Blume–Emery–Griffiths model on the maple-leaf lattice, with J₁, J₁′, J₁″, K₁ and D

The infinite maple-leaf lattice consists of the integer points (x, y) with x + 3y not divisible by 7, with metric R² = x² + xy + y². Each site has a spin S = 0 or ±1, and H = Σ J SᵢSⱼ + Σ K Sᵢ²Sⱼ² + Σ D Sᵢ², counting each pair once, with couplings labelled by symmetry class.

class | R² | example | pairs per site
1 | 1 | (1,0) to (2,0) | 1
1′ | 1 | (1,0) to (0,1) | 1
1″ | 1 | (0,1) to (1,1) | 1/2

Bound the ground-state energy per site, E₀, for (J₁, J₁′, J₁″, K₁, D) = (5, −1, −4, 5, −1), (5, 1, −2, −1, 2), (10, 10, 10, 11, 5) and (−5, −5, 1, 5, 4).

With spatial averages Q = ⟨S²⟩, C = ⟨SᵢSⱼ⟩ and X = ⟨Sᵢ²Sⱼ²⟩, the energy per site is E = J₁C₁ + J₁′C₁′ + (1/2)J₁″C₁″ + K₁X₁ + DQ. An inequality that holds in every state of a small cluster can be averaged over all the cluster's symmetry images. That makes it a linear constraint on these moments in any configuration, periodic or not. Below, a, b, c, … are the values on a cluster's sites, in order, and brackets give the classes of their pairs. Each step adds a constraint that the last optimum violates, and minimizes E again. The steps were picked from a wider search, with the final certificate known.

For (5, −1, −4, 5, −1), E = −Q + 5C₁ − C₁′ − 2C₁″ + 5X₁. Term by term, E ≥ −9 at the moments (Q, C₁, C₁′, C₁″, X₁) = (1, −1, 1, 1, 0).
On the pair a (1,0), b (2,0) [in class 1], ab + a²b² ≥ 0 in all 3² states, so L₁ = C₁ + X₁ ≥ 0. It was −1 at the last optimum; now linear programming gives E ≥ −4 at (1, −1, 1, 1, 1).
On the equilateral triangle a (1,0), b (0,1), c (1,1) [ac in class 1; ab in 1′; bc in 1″], the integer N = a−3b+2c has ⟨N⟩ = 0 and ⟨N²⟩ = 14Q + 4C₁ − 6C₁′ − 12C₁″, so N(N−1) ≥ 0 gives L₂ = 7Q + 2C₁ − 3C₁′ − 6C₁″ ≥ 0. It was −4; now E ≥ −10/3 at (1, 0, 1, 2/3, 0).
On the sites of L₁, −a² − b² + a²b² ≥ −1 in all 3² states, so L₃ = 1 − 2Q + X₁ ≥ 0. It was −1; now E ≥ −8/3 at (1, −1, 1, 1/3, 1).
On the sites of L₂, b² + c² − ab + ac − 2bc ≥ 0 in all 3³ states, so L₄ = 2Q + C₁ − C₁′ − 2C₁″ ≥ 0. It was −2/3; now E ≥ −2 at (1, −1, 1, 0, 1).
On (1,0), (2,0), (1,1) [all pairs in class 1], 2a² + 2b² + 2c² + 3ab + 3ac + 3bc − a²b² − a²c² − b²c² ≥ 0 in all 3³ states, so L₅ = 2Q + 3C₁ − X₁ ≥ 0. It was −2; now E ≥ −5/3 at (2/3, −1/3, 1, 0, 1/3).
The certificate is E + 5/3 = (7/2)L₁ + (5/3)L₃ + L₄ + (1/6)L₅, in which no term is negative. From above, a search of periodic cells suggests S = −1 where 2x − y ≡ 3, 4 mod 7; S = +1 for 2, 5; otherwise S = 0 (6-site cell). Per cell SᵢSⱼ sums to −2 over 6, −2 over 6 and 2 over 3 pairs, and the moments are (2/3, −1/3, −1/3, 2/3, 1/3), so E₀ = −5/3.
Relative to the ordering energy (a uniformly random configuration’s energy minus this one’s), 14/9 + 5/3 = 29/9, the gap went 228%, 72%, 52%, 31%, 10%, 0, and dropping one constraint reopens it to 36% (L₁), 41% (L₃), 10% (L₄) or 10% (L₅).

For (5, 1, −2, −1, 2), E = 2Q + 5C₁ + C₁′ − C₁″ − X₁. With L₁ to L₅, E ≥ −8/3 at (2/3, −1/3, −1, 1, 1/3).
On (0,1), (1,1) [in class 1″], (a−b)(a−b−1) ≥ 0 gives L₆ = Q − C₁″ ≥ 0. It was −1/3, but (1, −1/3, −1, 1, 1) still reaches −8/3.
On the sites of L₂, a² + c² + ab − ac − bc − a²c² ≥ 0 in all 3³ states, so L₇ = 2Q − C₁ + C₁′ − C₁″ − X₁ ≥ 0. It was −2/3; now E ≥ −2 at (2/3, −1/3, −1, 1/3, 1/3).
The certificate is E + 2 = 2L₃ + 2L₅ + L₇. Take S = +1 where 2x − y ≡ 2, 5 mod 7; otherwise S = −1 (6-site cell). Per cell SᵢSⱼ sums to −2 over 6, −2 over 6 and 3 over 3 pairs, and the moments are (1, −1/3, −1/3, 1, 1), so E₀ = −2.
Relative to the ordering energy, 8/9 + 2 = 26/9, the gap went 23%, 23%, 0, and dropping one constraint reopens it to 35% (L₃), 138% (L₅) or 23% (L₇).

For (10, 10, 10, 11, 5), E = 5Q + 10C₁ + 10C₁′ + 5C₁″ + 11X₁. With L₁ to L₇, E ≥ −15 at (0, 0, −1, −1, 0).
On the sites of L₆, a² + b² + 2ab ≥ 0 in all 3² states, so L₈ = Q + C₁″ ≥ 0. It was −1; now E ≥ −10 at (1/3, 0, −1, −1/3, 0).
On (1,0), (0,1) [in class 1′], b² + ab ≥ 0 in all 3² states, so L₉ = Q + C₁′ ≥ 0. It was −2/3; now E ≥ −19/3 at (2/3, −1/3, −2/3, −2/3, 1/3).
On the sites of L₂, a² + b² + 2ab + ac + bc ≥ 0 in all 3³ states, so L₁₀ = 2Q + C₁ + 2C₁′ + C₁″ ≥ 0. It was −1; now E ≥ −5/2 at (1/2, 0, −1/2, 0, 0).
On the sites of L₅, −a² − b² − c² + a²b² + a²c² + b²c² ≥ −1 in all 3³ states, so L₁₁ = 1 − 3Q + 3X₁ ≥ 0. It was −1/2; now E ≥ −5/3 at (1/3, 0, −1/3, 0, 0).
The certificate is E + 5/3 = 5L₁ + 5L₁₀ + (5/3)L₁₁ + X₁. Take S = −1 where x − 4y ≡ 1, 4, 16 mod 21; S = +1 for 5, 17, 20; otherwise S = 0 (18-site cell). Per cell SᵢSⱼ sums to 0 over 18, −6 over 18 and 0 over 9 pairs, which matches the optimum, so E₀ = −5/3.
Relative to the ordering energy, 74/9 + 5/3 = 89/9, the gap went 135%, 84%, 47%, 8.4%, 0, and dropping one constraint reopens it to 11% (L₁), 47% (L₁₀) or 8.4% (L₁₁). For general couplings the multipliers are (2J₁ − J₁″)/2 on L₁, J₁′ − J₁″ on L₉, J₁″/2 on L₁₀, (J₁′ − D)/3 on L₁₁ and (J₁″ + 2K₁ + 2D − 2J₁ − 2J₁′)/2 on X₁. Varying K₁ alone, the proof holds for K₁ ≥ 10. Below 10 the structure is beaten by S = −1 where x − 4y ≡ 1, 4, 10, 13, 16, 19 mod 21; S = +1 for 5, 9, 15, 17, 18, 20; otherwise S = 0 (18-site cell), with moments (2/3, −1/3, −2/3, 1/3, 1/3).

For (−5, −5, 1, 5, 4), E = 4Q − 5C₁ − 5C₁′ + (1/2)C₁″ + 5X₁. With L₁ to L₁₁, E ≥ −253/26 at (1/13, 1, 1, −1/13, 0).
On the sites of L₉, (b−a)(b−a−1) ≥ 0 gives L₁₂ = Q − C₁′ ≥ 0. It was −12/13; now E ≥ −11/2 at (1/3, 1, 1/3, −1/3, 0).
On the sites of L₁, −ab + a²b² ≥ 0 in all 3² states, so L₁₃ = −C₁ + X₁ ≥ 0. It was −1; now E ≥ −3/2 at (1, 1, 1, −1, 1).
On the sites of L₂, (2b+c−3a)(2b+c−3a−1) ≥ 0 gives L₁₄ = 7Q − 3C₁ − 6C₁′ + 2C₁″ ≥ 0. It was −4; now E ≥ −7/12 at (2/3, 1/3, 2/3, 1/6, 1/3).
On the sites of L₂, a² + b² − 2ab − ac + bc ≥ 0 in all 3³ states, so L₁₅ = 2Q − C₁ − 2C₁′ + C₁″ ≥ 0. It was −1/6; now E ≥ −1/2 at (2/3, 1/3, 2/3, 1/3, 1/3).
The certificate is E + 1/2 = (1/2)L₃ + 4L₁₂ + (9/2)L₁₃ + (1/2)L₁₅. Take S = −1 everywhere. Per cell SᵢSⱼ sums to 6 over 6, 6 over 6 and 3 over 3 pairs, and the moments are (1, 1, 1, 1, 1), so E₀ = −1/2.
Relative to the ordering energy, 44/9 + 1/2 = 97/18, the gap went 171%, 93%, 19%, 1.5%, 0, and dropping one constraint reopens it to 3.1% (L₃), 4.9% (L₁₂), 38% (L₁₃) or 1.5% (L₁₅).

The searches whose results were kept took 0.1 s.